Partition function of an Ising spin glass on a 2×5 patch of the triangular lattice

Spins σ = ±1 on sites a to j have H = −ΣJσσ′ over 17 bonds.
J = 1: ag, bg, cd, dj, hi
J = −1: ab, af, bc, ch, ci, ij
J = 2: de, di
J = −2: bh, ej, fg, gh
Bound ln Z at kT = 3.

Bounds are rounded outwards (lower ones down, upper ones up), and the gaps between them come from the printed numbers.

As a trial state, keep only the tree af, bh, ci, de, di, ej, fg, gh, hi. Correlations multiply along it, with t₁ = tanh(1/3) = 0.3215 and t₂ = tanh(2/3) = 0.5828, so the other bonds' J⟨σσ⟩ are: ab via fgh, −t₁t₂³; ag via f, t₁t₂; bc via hi, −t₁²t₂; bg via h, t₂²; cd via i, −t₁t₂; ch via i, t₁²; dj via e, −t₂²; ij via de, t₂³. Gibbs–Bogoliubov adds (t₁² − t₁²t₂ + t₂³ − t₁t₂³)/T to 10 ln 2 + 3 ln cosh(1/3) + 6 ln cosh(2/3), so ln Z ≥ 8.399. Retuning the tree's correlations gives 8.436, with ci moving most, to −0.17.

If a random tree contains each bond with probability ρ, then H is the mean of tree models with couplings J/ρ, and convexity bounds ln Z from above. With the two trees
af, ag, bg, bh, cd, ch, de, dj, hi
ab, bc, bh, ci, di, ej, fg, gh, ij
equally likely, ln Z ≤ 10 ln 2 + (13/2) ln cosh(2/3) + (5/2) ln cosh(4/3) ≤ 10.049. Weighting all spanning trees by Π|J| makes ρ = |J| times the effective resistance: it runs from about 0.36 on bg to about 0.76 on fg. The unrounded values give 9.930.

Any n sites can hold Σρ ≤ n − 1, and within that limit the best ρ evens out |J|/ρ. Taking the densest part each time, and then contracting it, gives the bonds among d, e, i, j, with Σ|J| = 8 for three tree bonds; then the rest, with Σ|J| = 15 for six tree bonds. So ln Z ≤ 10 ln 2 + 3 ln cosh(8/9) + 6 ln cosh(5/6) ≤ 9.867, whatever the signs.

Splitting Z by the relative signs of some spins merges them into one, which feels the sum of their fields. Each line bounds one branch's ln Z with its own best ρ, after any constant ΣJσσ′/T among the merged spins.
d = i: field 2e + h; 2/3 + 9 ln 2 + 4 ln cosh(5/6) + 3 ln cosh(2/3) + ln cosh(1/3) ≤ 8.8348
d = −i: field 2c + 2e − h + 2j; −2/3 + 9 ln 2 + 2 ln cosh(1) + 6 ln cosh(5/6) ≤ 8.3184
d = i = e: field h − 2j; 4/3 + 8 ln 2 + 4 ln cosh(5/6) + 2 ln cosh(2/3) + ln cosh(1/3) ≤ 8.6009
d = i = −e: field h + 2j; 8 ln 2 + 4 ln cosh(5/6) + 2 ln cosh(2/3) + ln cosh(1/3) ≤ 7.2675
d = −i = e: field 2c − h; 8 ln 2 + 6 ln cosh(5/6) ≤ 7.4244
d = −i = −e: field 2c − h + 4j; −4/3 + 8 ln 2 + ln cosh(4/3) + 6 ln cosh(5/6) ≤ 6.7984
d = i = e = b: field −a − c + g − h − 2j; 4/3 + 7 ln 2 + 4 ln cosh(3/4) + 2 ln cosh(2/3) ≤ 7.634
d = i = e = −b: field a + c − g + 3h − 2j; 4/3 + 7 ln 2 + 2 ln cosh(1) + 2 ln cosh(5/6) + 2 ln cosh(2/3) ≤ 8.095
d = i = −e = b: field −a − c + g − h + 2j; 7 ln 2 + 4 ln cosh(3/4) + 2 ln cosh(2/3) ≤ 6.301
d = i = −e = −b: field a + c − g + 3h + 2j; 7 ln 2 + 2 ln cosh(1) + 2 ln cosh(5/6) + 2 ln cosh(2/3) ≤ 6.761
d = −i = e = b: field −a + c + g − 3h; 7 ln 2 + 2 ln cosh(1) + 2 ln cosh(5/6) + ln cosh(2/3) ≤ 6.554
d = −i = e = −b: field a + 3c − g + h; 7 ln 2 + ln cosh(1) + 4 ln cosh(5/6) ≤ 6.539
d = −i = −e = b: field −a + c + g − 3h + 4j; −4/3 + 7 ln 2 + ln cosh(4/3) + 2 ln cosh(1) + 2 ln cosh(5/6) + ln cosh(2/3) ≤ 5.928
d = −i = −e = −b: field a + 3c − g + h + 4j; −4/3 + 7 ln 2 + ln cosh(4/3) + ln cosh(1) + 4 ln cosh(5/6) ≤ 5.913
The table sums Z over these branches and those of further splits, giving each its own retuned tree for the lower bound. The spins are picked greedily for the upper bound, in an untimed search. Gaps are relative to ln Z − 10 ln 2, which by enumeration is 1.673.
spins merged | ln Z ≥ | ln Z ≤ | gap | time
di | 8.486 | 9.303 | 49% | 0.08 s
die | 8.518 | 9.153 | 38% | 0.1 s
dieb | 8.527 | 9.093 | 34% | 0.3 s
diebg | 8.580 | 8.775 | 12% | 0.3 s
diebgc | 8.599 | 8.620 | 1.3% | 0.3 s
diebgca | 8.604 | 8.605 | 0.060% | 0.09 s

Of eight rings of 3 bonds, abg, bch, cdi, dej and dij are frustrated; of seven rings of 4 bonds, abgf, abhg, bchg, bcih and cdih are frustrated. Enumeration gives the levels −15 (×4), −13 (×10), −11 (×28), −9 (×54), … and ln Z = 8.604. Bethe's choice ρ = 1 gives 8.776, which the bounds already show to be too high. At other temperatures, without branching, ln Z is bounded as follows.
T | tree ≥ | exact | reweighted ≤
12 | 7.02 | 7.05 | 7.14
6 | 7.31 | 7.39 | 7.73
3/2 | 12.15 | 12.31 | 16.33
3/4 | 21.54 | 21.58 | 31.37